Weighted clusters for the spin-1 Heisenberg model on the pyrochlore lattice

Spins 1 sit on the infinite pyrochlore lattice (corner-sharing tetrahedra). Its 3D cell has four sites (A1 to A4), and A2(0,0,−1) is A2 shifted by (0,0,−1) cells. Each cell's twelve bonds are equivalent, with J = 1: A1–A2, A1–A2(0,0,−1), A1–A3, A1–A3(1,0,0), A1–A4, A1–A4(0,1,0), A2–A3, A2–A3(1,0,1), A2–A4, A2–A4(0,1,1), A3–A4, A3–A4(−1,1,0).
H = Σ J Sᵢ·Sⱼ counts each bond once, with ħ = 1. Bound the ground-state energy per site, e.

Bounds are rounded outwards (lower ones down, upper ones up), and a tiny safety margin can shift even round values. Gaps and percentages come from the printed numbers.

Let c be the mean of ⟨S·S⟩ over the bonds. Then e = 3c. Adding angular momenta shows 6c ≥ −4 on a tetrahedron (A1, A2, A3, A4). Multiplying by 0.5 gives e ≥ −2.0000.

Any state bounds e from above. These repeat a unit along the given cell vectors, perhaps with commuting or disjoint gates on top, so that interval arithmetic can evaluate them on the infinite lattice.
optimized unit | repeated by | e ≤
four unentangled spins | (1,0,0) (0,1,0) (0,0,1) | −1 + 10⁻⁶
four spins with 12 commuting gates exp(−iθSᶻSᶻ), one a bond, in local axes | (1,0,0) (0,1,0) (0,0,1) | −1.3534
two 10-site clusters | (1,0,0) (1,−2,1) (0,1,2) | −1.2665
one 8-site cluster joined by two 3-site gates | (1,0,0) (1,−1,1) (0,1,1) | −1.3900

For Anderson's cluster bound, spread one cell's total coupling, 12 for c, over the matching terms in a cluster, to make an operator W. Averaged over its symmetry copies, ⟨W⟩ = 4e in the ground state, so e ≥ λ/4 for its lowest eigenvalue λ. The weights can be tuned, and other terms added with weights that cancel over equivalent places, since neither changes that average. These are six of 30 clusters tried with tuned weights, each the best trade-off of bound and simplicity in its size range, except III, picked as a weaker contrast:
I, a tetrahedron: A1, A2, A3, A4
II, A1 with four of its six neighbours: A1, A2(0,0,−1), A3(1,0,0), A4(0,1,0), A2
III, a hexagon: A1, A2, A3(1,0,1), A1(1,0,1), A2(1,0,0), A3(1,0,0)
IV, A1 with its six neighbours: A1, A2, A3, A4, A2(0,0,−1), A3(1,0,0), A4(0,1,0)
V, A1 with its six neighbours and one further site: A1, A2(0,0,−1), A3(1,0,0), A4(0,1,0), A2, A3, A4, A1(0,0,−1)
VI, a bond with its eight neighbours: A1, A2, A3, A4, A1(0,0,1), A2(0,0,−1), A3(1,0,0), A4(0,1,0), A3(1,0,1), A4(0,1,1)

The table has certified lower bounds on e, with the number of free weights in brackets. The gap is from a row's best bound to the best trial state's energy, relative to that energy's magnitude, 1.3900.
cluster | sites | bonds | equal weights | tuned weights | added pair terms | added four-site terms | gap | seconds
I | 4 | 6 | −2.0001 | none free | none free | none free | 44% | <0.1
II | 5 | 7 | −2.1429 | −1.9510 (4) | −1.9510 (8) | −1.9510 (9) | 40% | 0.1
III | 6 | 6 | −4.3088 | none free | none free | none free | 210% | <0.1
IV | 7 | 12 | −1.7501 | −1.6667 (1) | −1.6667 (2) | none free | 20% | 0.2
V | 8 | 13 | −1.9952 | −1.6667 (8) | −1.6667 (26) | −1.6667 (79) | 20% | 3
VI | 10 | 18 | −1.7743 | −1.6647 (6) | −1.6500 (18) | not run | 19% | 17
On VI, tuned weights close 29% of the gap from −1.7743 and added pair terms 3.8%. The 5 sites of II beat the 6 of III by 2.3578.

Number the sites of IV from 1 to 7. Each row's terms share its weight evenly.
for | terms | equal weight | mean in a ground state of that W | tuned weight
c | 1–2, 1–3, 1–4, 1–5, 1–6, 1–7 | 6 | −0.429 | 8
c | 2–3, 2–4, 3–4, 5–6, 5–7, 6–7 | 6 | −0.738 | 4
Equal weights let c be −0.738 on 2–3 but −0.429 on the equivalent 1–2. Tuning gives these two terms the weights 0.67 and 1.3, and both means become −0.556 in a mixture of the tuned W's lowest states. For total Sᶻ = 1, 2, 3, 4, 5, W's lowest levels are −6.6667, −6.6667, −6.6667, −6.0000, −5.3333, and no other sector goes below the least of them. With these rounded weights, interval Cholesky factorization proves W ≥ −6.6667, so e ≥ −1.6667.

The best lower bound is the table's entry for VI with added pair terms, whose certificate isn't printed. So −1.6500 ≤ e ≤ −1.3900, which is 0.3900 to 0.6500 below the unentangled state's −1.